Is the CCSD density matrix that of any state? Difluoroacetylene (FCCF) with C1–F1 at 2.2 Å, (8e, 8o)

The model geometry is linear, with these bond lengths in Å: C1–F1, C2–F2 1.28; C1–C2 1.20. From there C1–F1 is set to 2.2 Å, the pieces moving rigidly. H is the Coulomb Hamiltonian of 8 electrons in the 8 natural orbitals of a ¹A₁ CASSCF/cc-pVDZ solution, with 11 inner orbitals (7 a₁, 2 b₁, 2 b₂) kept full. This finite model is defined by its integrals in double precision, and its lower bounds say nothing about the continuum.

Orbitals (C2v labels; main atomic weights):
1 (a₁): σ(C1–C2); C1 2s 32%, C2 2s 29%, C2 2p 22%
2 (b₁), 3 (b₂): π(C1–C2); C1 2p 53%, C2 2p 46%
4 (a₁): σ(C1–F1); F1 2p 56%, C1 2p 26%
5 (a₁): σ*(C1–F1); F1 2p 44%, C1 2p 30%
6 (b₁), 7 (b₂): π*(C1–C2); C2 2p 49%, C1 2p 47%
8 (a₁): σ*(C1–C2); C2 2s 50%, C1 2p 24%

The determinant Φ with occupations |22220000⟩ lies at −274.2290 hartree. E is H's lowest singlet eigenvalue, in millihartree (mEh) from there, and −E will be called the correlation energy. Which positivity conditions do the CCSD moments break, and does that take the CCSD energy below E?

Energy bounds are rounded outwards (lower ones down, upper ones up), and the Hartree–Fock, MP2, CCSD and CCSD(T) energies towards E. The bounds' gaps, and the percentages that follow, come from the printed numbers.

⟨H⟩ is linear in the one- and two-electron density matrices (the moments), so its minimum under conditions that every state obeys is a lower bound, here certified in interval arithmetic. The minimizing moments are called the optimum. With annihilators a, occupations n = a†a and their total N, ⟨B†B⟩ ≥ 0 for any linear combination B of monomials aa (D), a†a† (Q) or a†a (G). For aaa (T1) or a†aa (T2), the three-electron terms cancel in ⟨B†B + BB†⟩ ≥ 0. The moments are spin-invariant, and obey the sum rules ⟨X(N − 8)⟩ = ⟨XS_z⟩ = 0 for X = 1 or a†a.

Full CI (492 ¹A₁ functions) gives a state Ψ with the leading weights |22220000⟩ 0.727, |22202000⟩ 0.186, |21120110⟩ 0.014, |20220200⟩ 0.012, |22020020⟩ 0.012, |21211100⟩ 0.0072. Ψ proves E ≤ −252.359 and is numerically exact, so a lower bound's gap to that is its own slack. MP2, CCSD (iterated from the CISD amplitudes) and CCSD(T) are floating-point values for the same H, on the restricted Hartree–Fock solution that Φ relaxes to. Its HOMO–LUMO gap is 0.40 hartree. In mEh from Φ, it lies at −2.080, MP2 at −182.922, CCSD at −249.124 and CCSD(T) at −252.333.

The CCSD moments are symmetrized matrix elements between its left (Λ) and right states. They obey the sum rules and give its energy, but since the two states differ, squares need not be positive. Like the optima, they are uncertified. In this selection, n with no arrow counts both spins, and S is an orbital's spin.
rounded mean of | Ψ | CCSD | DQG+T1+T2 | DQG
n₁ | 1.978 | 1.980 | 1.978 | 1.973
n₂, n₃ | 1.929 | 1.929 | 1.926 | 1.863
n₄ | 1.583 | 1.587 | 1.582 | 1.591
n₅ | 0.423 | 0.417 | 0.424 | 0.515
n₆, n₇ | 0.069 | 0.069 | 0.072 | 0.083
n₈ | 0.020 | 0.018 | 0.020 | 0.028
a†₅↑a†₅↓a₄↓a₄↑ | −0.394 | −0.391 | −0.393 | −0.357
a†₆↑a†₆↓a₂↓a₂↑ | −0.125 | −0.126 | −0.127 | −0.132
a†₈↑a†₈↓a₁↓a₁↑ | −0.039 | −0.039 | −0.039 | −0.059
S₂·S₆ | −0.012 | −0.010 | −0.011 | −0.009
S₂·S₃ | −0.008 | −0.009 | −0.009 | −0.017

An eigenvalue is the least value of a condition's mean square over B with coefficients of norm 1. For the CCSD moments:
condition | eigenvalue | its operator B
D | −0.00093 | 0.61 a₆↓a₆↑ + 0.61 a₇↓a₇↑ − 0.43 a₅↓a₅↑ − 0.21 a₄↓a₄↑ + 0.12 a₈↓a₈↑ + …
Q | −0.0010 | 0.67 a†₄↑a†₄↓ − 0.39 a†₂↑a†₂↓ − 0.39 a†₃↑a†₃↓ + 0.33 a†₅↑a†₅↓ + 0.25 a†₁↑a†₄↓ + …
G | −0.0018 | 0.42 a†₂↑a₆↑ − 0.42 a†₂↓a₆↓ − 0.42 a†₃↑a₇↑ + 0.42 a†₃↓a₇↓ − 0.33 a†₄↑a₅↑ + …
T1 | −0.00024 | 0.74 a₅↑a₄↓a₄↑ − 0.53 a₈↑a₄↓a₄↑ − 0.25 a₈↑a₅↓a₅↑ + 0.18 a₅↓a₄↑a₁↑ − 0.15 a₅↑a₄↓a₁↑ + …
T2 | −0.0063 | 0.52 a†₄↓a₅↓a₅↑ − 0.46 n₅↑a₄↑ − 0.45 n₅↓a₄↑ + 0.37 n₄↓a₄↑ − 0.16 n₆↓a₄↑ + …

CCSD violates D, for example on orbitals 2 [π(C1–C2)] and 6 [π*(C1–C2)]. Take B₁ = a₂↓a₂↑ and B₂ = a₆↓a₆↑.
rounded mean of | Ψ | CCSD
B₁†B₁ = n₂↑n₂↓ | 0.94751 | 0.94681
B₂†B₂ = n₆↑n₆↓ | 0.01746 | 0.01663
B₁†B₂ = a†₂↑a†₂↓a₆↓a₆↑ | −0.12521 | −0.12620
In the last column the cross term's size exceeds the Cauchy–Schwarz limit √(0.94681×0.01663) = 0.12548. For B = B₁ + 8B₂, ⟨B†B⟩ = 0.94681 + 64×0.01663 − 16×0.12620 = −0.00807, against 0.06159 in Ψ.

CCSD violates Q, for example on orbitals 4 [σ(C1–F1)] and 5 [σ*(C1–F1)]. Take B₁ = a†₅↑a†₅↓ and B₂ = a†₄↑a†₄↓.
rounded mean of | Ψ | CCSD
B₁†B₁ = (1−n₅↑)(1−n₅↓) = 1 − n₅↑ − n₅↓ + n₅↑n₅↓ | 0.77834 | 0.77960
B₂†B₂ = (1−n₄↑)(1−n₄↓) = 1 − n₄↑ − n₄↓ + n₄↑n₄↓ | 0.20018 | 0.19613
B₁†B₂ = a₅↓a₅↑a†₄↑a†₄↓ = a†₄↑a†₄↓a₅↓a₅↑ | −0.39382 | −0.39147
In the last column the cross term's size exceeds the Cauchy–Schwarz limit √(0.77960×0.19613) = 0.39103. For B = B₁ + 2B₂, ⟨B†B⟩ = 0.77960 + 4×0.19613 − 4×0.39147 = −0.00176, against 0.00378 in Ψ.

CCSD violates G, for example on orbitals 2 [π(C1–C2)], 4 [σ(C1–F1)], 5 [σ*(C1–F1)] and 6 [π*(C1–C2)]. Take B₁ = a†₅↑a₂↑, B₂ = a†₅↓a₂↓ and B₃ = a†₄↑a₆↑.
rounded mean of | Ψ | CCSD
B₁†B₁ = n₂↑(1−n₅↑) = n₂↑ − n₂↑n₅↑ | 0.76336 | 0.76071
B₂†B₂ = n₂↓(1−n₅↓) = n₂↓ − n₂↓n₅↓ | 0.76336 | 0.76071
B₃†B₃ = (1−n₄↑)n₆↑ = n₆↑ − n₄↑n₆↑ | 0.00934 | 0.00375
B₁†B₂ = a†₂↑a₅↑a†₅↓a₂↓ = −a†₂↑a†₅↓a₅↑a₂↓ | 0.00136 | 0.00226
B₁†B₃ = a†₂↑a₅↑a†₄↑a₆↑ = a†₂↑a†₄↑a₆↑a₅↑ | −0.01476 | −0.02008
B₂†B₃ = a†₂↓a₅↓a†₄↑a₆↑ = a†₂↓a†₄↑a₆↑a₅↓ | −0.04618 | −0.05215
For B = B₁ + 2B₂ + 27B₃, the last column gives ⟨B†B⟩ = 0.76071 + 4×0.76071 + 729×0.00375 + 4×0.00226 − 54×0.02008 − 108×0.05215 = −0.17018, against 4.84662 in Ψ.

CCSD violates T1, for example on orbitals 4 [σ(C1–F1)], 5 [σ*(C1–F1)] and 8 [σ*(C1–C2)]. Take B₁ = a₈↑a₅↓a₅↑, B₂ = a₈↑a₄↓a₄↑ and B₃ = a₅↑a₄↓a₄↑ (braces are anticommutators).
rounded mean of | Ψ | CCSD
{B₁†, B₁} = n₅↑n₅↓n₈↑ + (1−n₅↑)(1−n₅↓)(1−n₈↑) = 1 − n₅↑ − n₅↓ − n₈↑ + n₅↑n₅↓ + n₅↑n₈↑ + n₅↓n₈↑ | 0.773117 | 0.770953
{B₂†, B₂} = n₄↑n₄↓n₈↑ + (1−n₄↑)(1−n₄↓)(1−n₈↑) | 0.205197 | 0.204675
{B₃†, B₃} = n₄↑n₄↓n₅↑ + (1−n₄↑)(1−n₄↓)(1−n₅↑) | 0.003315 | 0.002704
{B₁†, B₂} = [n₈↑ + (1−n₈↑)]a†₅↑a†₅↓a₄↓a₄↑ = a†₅↑a†₅↓a₄↓a₄↑ | −0.393815 | −0.391466
{B₁†, B₃} = [n₅↑ + (1−n₅↑)]a†₅↓a†₈↑a₄↓a₄↑ = a†₅↓a†₈↑a₄↓a₄↑ | −0.009528 | −0.010281
{B₂†, B₃} = [n₄↑n₄↓ − (1−n₄↑)(1−n₄↓)]a†₈↑a₅↑ = −(1 − n₄↑ − n₄↓)a†₈↑a₅↑ | 0.008335 | 0.009210
For B = B₁ + 2B₂ − 3B₃, the last column gives ⟨B†B + BB†⟩ = 0.770953 + 4×0.204675 + 9×0.002704 − 4×0.391466 + 6×0.010281 − 12×0.009210 = −0.000709, against 0.005628 in Ψ.

The lower bounds L are:
conditions | L | gap over −E | seconds
DQ | −1142.783 | 353% | 0.05
DQG | −278.824 | 10% | 0.09
DQG+T1 | −262.037 | 3.8% | 0.2
DQG+T1+T2 | −253.823 | 0.58% | 1.4
Each comes with an identity ⟨H⟩ − L = a sum of squares, which holds for any moments that obey the sum rules. Split by condition, the certificates found give, in mEh:
certificate | moments | D | Q | G | T1 | T2 | rounding | ⟨H⟩ − L
DQ | Ψ | 494.477 | 395.947 | – | – | – | 0.000 | 890.424
DQ | CCSD | 496.174 | 397.485 | – | – | – | 0.000 | 893.659
DQG | Ψ | 5.939 | 3.200 | 17.325 | – | – | 0.001 | 26.465
DQG | CCSD | 6.205 | 2.685 | 20.811 | – | – | −0.001 | 29.700
DQG+T1 | Ψ | 0.393 | 0.342 | 3.897 | 5.045 | – | 0.001 | 9.678
DQG+T1 | CCSD | 0.104 | 0.105 | 7.688 | 5.016 | – | 0.000 | 12.913
DQG+T1+T2 | Ψ | 0.004 | 0.090 | 0.492 | 0.028 | 0.848 | 0.002 | 1.464
DQG+T1+T2 | CCSD | −0.001 | −0.080 | 2.517 | 0.066 | 2.197 | 0.000 | 4.699

CCSD is at least 3.235 mEh above E (about 1.3% of −E), although no state has its moments. CCSD(T) is at least 0.026 mEh above E (about 0.010% of −E). MP2 is at least 69.437 mEh above E (about 28% of −E).